Sturmian bounds for He₄H₃¹⁰⁺ as a piece of the face-centred cubic lattice

Nuclei 1–7, of charges 1, 2, 2, 1, 2, 2, 1, are fixed at (0,0,1), (0,1,0), (1,0,0), (1,1,1), (1,2,0), (2,1,0) and (2,2,1), in units of 1/√2. An electron in ℝ³, at distances r₁, …, r₇ from them, has H = −½Δ − 1/r₁ − 2/r₂ − 2/r₃ − 1/r₄ − 2/r₅ − 2/r₆ − 1/r₇ in atomic units. We enclose its ground energy E.

Bounds are rounded outwards (lower ones down, upper ones up), and the ratios Mv/v up for E's lower bound and down for its upper one. Gaps and percentages of −E come from the printed bounds.

The point group C₂v makes the sites within {1,7} and {2,3,5,6} equivalent. The table gives the distances Rᵢⱼ, the potential of the other charges Zⱼ, and ⟨H⟩ (rounded up) in each nucleus's own 1s orbital. Distances, overlaps and matrices are shown rounded, but used unrounded.
site | to 1 | to 2 | to 3 | to 4 | to 5 | to 6 | to 7 | Σ Zⱼ/Rᵢⱼ | 1s energy
1 | 0 | 1 | 1 | 1 | 1.73 | 1.73 | 2 | 7.81 | −6.73
2 | 1 | 0 | 1 | 1 | 1 | 1.41 | 1.73 | 7.99 | −9.64
4 | 1 | 1 | 1 | 0 | 1 | 1 | 1 | 10.0 | −7.79
Site 2 gives E ≤ −9.64, and merging all 11 units of charge gives E ≥ −60.5.

In the inner product of −½Δ + k²/2, k/rᵢ = Σₙ Pᵢₙ/n, where Pᵢₙ projects on the n² Sturmians of shell n about site i (hydrogen orbitals, all with exponent k). So H ≥ −k²/2 exactly when K = Σ ZᵢPᵢₙ/n is at most k (Birman–Schwinger). Past shell N, replacing 1/n by 1/(N+1) raises K and gives a lower bound on E, while replacing it by 0 gives an upper bound. As Σₙ Pᵢₙ = 1, either leaves a finite matrix.

For N = 1, K ≤ 5.5 + ½Σ ZᵢPᵢ₁, and that sum's nonzero eigenvalues are those of Mᵢⱼ = S(Rᵢⱼ)Zⱼ, with the overlap S(R) = (1+kR)e^(−kR). For a positive v, the top one lies between the least and greatest (Mv)ᵢ/vᵢ (Collatz–Wielandt). At k = 6.6, S(1) = 0.010, S(1.41) = 0.00091 and the rest are under 0.0005. Here are M, with its columns summed over equivalent sites, and a v:
M | 1,7 | 2,3,5,6 | 4 | v | Mv/v
1 | 1.000 | 0.042 | 0.010 | 1 | 1.053
2 | 0.010 | 2.043 | 0.010 | 1 | 2.064
4 | 0.021 | 0.083 | 1 | 1 | 1.104
So K ≤ 5.5 + 2.064/2 ≤ 6.6, and E ≥ −21.78.
For the upper bound, K ≥ Σ ZᵢPᵢ₁. At k = 3.1, S(1) = 0.185, S(1.41) = 0.067, S(1.73) = 0.030 and S(2) = 0.015. Here are M, with its columns summed over equivalent sites, and a v:
M | 1,7 | 2,3,5,6 | 4 | v | Mv/v
1 | 1.015 | 0.857 | 0.185 | 4 | 3.267
2 | 0.214 | 2.873 | 0.185 | 9 | 3.112
4 | 0.369 | 1.478 | 1 | 7 | 3.110
So K reaches 3.110 ≥ 3.1, and E ≤ −4.805.

More shells, with k tuned, give these bounds in interval arithmetic. Only functions invariant under C₂v are needed, as the ground state is positive.
N | functions | tail 11/(N+1) | lower | upper | gap/(−E) | time
1 | 3 | 11/2 | −21.3 | −4.8 | 144% | 20 ms
2 | 12 | 11/3 | −13.5 | −7.6 | 51% | 10 ms
3 | 31 | 11/4 | −11.9 | −10.0 | 17% | 10 ms
4 | 63 | 11/5 | −11.64 | −11.11 | 4.6% | 20 ms
6 | 181 | 11/7 | −11.55 | −11.43 | 1.0% | 40 ms
8 | 394 | 11/9 | −11.520 | −11.473 | 0.41% | 0.1 s
12 | 1217 | 11/13 | −11.509 | −11.494 | 0.13% | 1.4 s
14 | 1883 | 11/15 | −11.5069 | −11.4978 | 0.079% | 3.2 s
From N = 8 to 14 the gap falls like N^−2.9. The upper bound passes site 2's −9.64 by N = 3. An uncertified Ritz calculation in 373 Gaussians gives −11.5033.

A cut only misprices the weight beyond it. Here, uncertified, are the N = 14 trial state's weights ⟨Pᵢₙ⟩ in percent, the Gaussians' ⟨1/rᵢ⟩ = −∂E/∂Zᵢ, and the same derivative of the N = 2 lower bound.
site | n=1 | 2 | 3 | 4 | 5 | 6 | n>6 | ⟨1/rᵢ⟩ | at N=2
1 | 1.9 | 11.2 | 29.3 | 32.7 | 15.7 | 4.7 | 4.5 | 0.869 | 1.48
2 | 16.5 | 28.2 | 32.3 | 17.1 | 3.1 | 0.9 | 1.9 | 1.36 | 2.21
4 | 13.8 | 36.7 | 36.9 | 9.0 | 0.8 | 1.0 | 1.8 | 1.37 | 1.62
So ⟨−½Δ⟩ ≈ −11.50 + 2×0.869 + 8×1.36 + 1.37 ≈ 2.5. Cutting only some sites from 8 shells to 2 drops the lower bound from −11.52 to −12.40 for {2,3,5,6} (7.7% of −E), −11.95 for {1,7} (3.7%) and −11.57 for {4} (0.43%).